Two-photon Rabi model with a Kerr term: which of two sectors lies lower

A doublet (σz = ±1, σ₊ = σ₋† = |↑⟩⟨↓|) couples to an untruncated oscillator a. In units of a's quantum,
H = a†a + 2.5σz + 0.1a†²a² + 0.1(a² + a†²)(σ₊ + σ₋).
E₁ is the lowest energy among the states that H connects to |0,↑⟩ (no quanta), and E₂ the same for |1,↓⟩. Enclose E₂ − E₁.

Bounds are rounded outwards (lower ones down, upper ones up), and pivots are rounded down. Gaps come from the printed numbers.

First sector. a²σ₋ annihilates |0,↑⟩, and a†²σ₋ and a†²σ₊ alternately generate |0,↑⟩, |2,↓⟩, |4,↑⟩, |6,↓⟩, |8,↑⟩, …. In this chain d(n) = ⟨n|H|n⟩ and β(n) = ⟨n−1|H|n⟩², counting sites from 0.
|4j,↑⟩: d(2j) = 4j + 2.5 + 0.1(4j)(4j−1) = 1.6j² + 3.6j + 2.5, β(2j) = 0.01(4j)(4j−1).
|4j+2,↓⟩: d(2j+1) = (4j+2) − 2.5 + 0.1(4j+2)(4j+1) = 1.6j² + 5.2j − 0.3, β(2j+1) = 0.01(4j+2)(4j+1).
Thus d = 2.5, −0.3, 7.7, 6.5, 16.1, 16.5, 27.7, 29.7, … and β = 0, 0.02, 0.12, 0.3, 0.56, 0.9, 1.32, 1.82, ….

Second sector. a²σ₊ annihilates |1,↓⟩, and a†²σ₊ and a†²σ₋ alternately generate |1,↓⟩, |3,↑⟩, |5,↓⟩, |7,↑⟩, |9,↓⟩, ….
|4j+1,↓⟩: d(2j) = (4j+1) − 2.5 + 0.1(4j+1)(4j) = 1.6j² + 4.4j − 1.5, β(2j) = 0.01(4j+1)(4j).
|4j+3,↑⟩: d(2j+1) = (4j+3) + 2.5 + 0.1(4j+3)(4j+2) = 1.6j² + 6j + 6.1, β(2j+1) = 0.01(4j+3)(4j+2).
Thus d = −1.5, 6.1, 4.5, 13.7, 13.7, 24.5, 26.1, 38.5, … and β = 0, 0.06, 0.2, 0.42, 0.72, 1.1, 1.56, 2.1, ….

In the second sector, ψ = (50, −2) has Σψ² = 2504 and Σdψ² = −3750 + 24.4 = −3725.6, and the links subtract 2(100√0.06) ≥ 48.9, so ⟨H⟩ ≤ (−3725.6 − 48.9)/2504 ≤ −1.507. For any weight q > 0, a link can lower the energy by at most qψ(n)² + (β/q)ψ(n−1)², by a completed square. So H ≥ diag R, with R(n) = d(n) − q(n) − β(n+1)/q(n+1) and q(0) = 0. In the first sector, q(2j) = 4j and q(2j+1) = 4j+2 give
R(2j) = 1.6j² + 3.6j + 2.5 − 4j − 0.01(4j+1) = 1.6j² − 0.44j + 2.49,
R(2j+1) = 1.6j² + 5.2j − 0.3 − (4j+2) − 0.01(4j+3) = 1.6j² + 1.16j − 2.33.
Beyond site 3, R(n) ≥ R(5) = 6.39 ≥ x = −0.324, so there the pivots of H − x, eliminated inwards by p(n) = d(n) − x − β(n+1)/p(n+1), are at least q(n). From q(4) = 8, rounding down:
p(3): 6.824 − 0.56/8 → 6.754
p(2): 8.024 − 0.3/6.754 → 7.979
p(1): 0.024 − 0.12/7.979 → 0.008
p(0): 2.824 − 0.02/0.008 → 0.324
All are positive, so E₁ ≥ −0.324 > −1.507 ≥ E₂.

Conversely, for E₁, ψ = (1, −20, 1) has Σψ² = 402 and Σdψ² = 2.5 − 120 + 7.7 = −109.8, and the links subtract 2(20√0.02 + 20√0.12) ≥ 19.51, so ⟨H⟩ ≤ (−109.8 − 19.51)/402 ≤ −0.321. For E₂, q(2j) = 4j+1 and q(2j+1) = 2(4j+3) give, for n ≥ 1,
R(2j) = 1.6j² + 4.4j − 1.5 − (4j+1) − 0.005(4j+2) = 1.6j² + 0.38j − 2.51,
R(2j+1) = 1.6j² + 6j + 6.1 − 2(4j+3) − 0.01(4j+4) = 1.6j² − 2.04j + 0.06.
Beyond site 3, R(n) ≥ R(5) = 2.38 ≥ x = −1.509, and from q(4) = 9:
p(3): 15.209 − 0.72/9 → 15.129
p(2): 6.009 − 0.42/15.129 → 5.981
p(1): 7.609 − 0.2/5.981 → 7.575
p(0): 0.009 − 0.06/7.575 → 0.001
Hence 1.183 ≤ E₁ − E₂ ≤ −0.321 + 1.509 = 1.188.

With more digits, and the two gaps' sum relative to the splitting of about 1.19:
last site kept | E₁ | E₂ | both gaps/splitting | decided | time
1 | [−0.338, −0.307] | [−1.507929, −1.507886] | 0.026 | yes | 6 ms
2 | [−0.322140, −0.322045] | [−1.50792136, −1.50792117] | 8.0e-5 | yes | 8 ms
3 | [−0.32212879, −0.32212792] | [−1.5079213386, −1.5079213377] | 7.3e-7 | yes | 6 ms
So −1.18579342 ≤ E₂ − E₁ ≤ −1.18579254 from the last row, against −1.2 without the coupling. The last row's upper states have ⟨a†a⟩ ≈ 2.00 and ⟨σz⟩ ≈ −0.991, against ⟨a†a⟩ ≈ 1.00 and ⟨σz⟩ ≈ −0.998 (uncertified).

With the couplings scaled by λ:
λ | E₂ − E₁
0.25 | [−1.200, −1.199]
0.5 | [−1.197, −1.196]
0.75 | [−1.192, −1.191]
1 | [−1.186, −1.185]
1.25 | [−1.178, −1.177]
1.5 | [−1.169, −1.168]
2 | [−1.144, −1.143]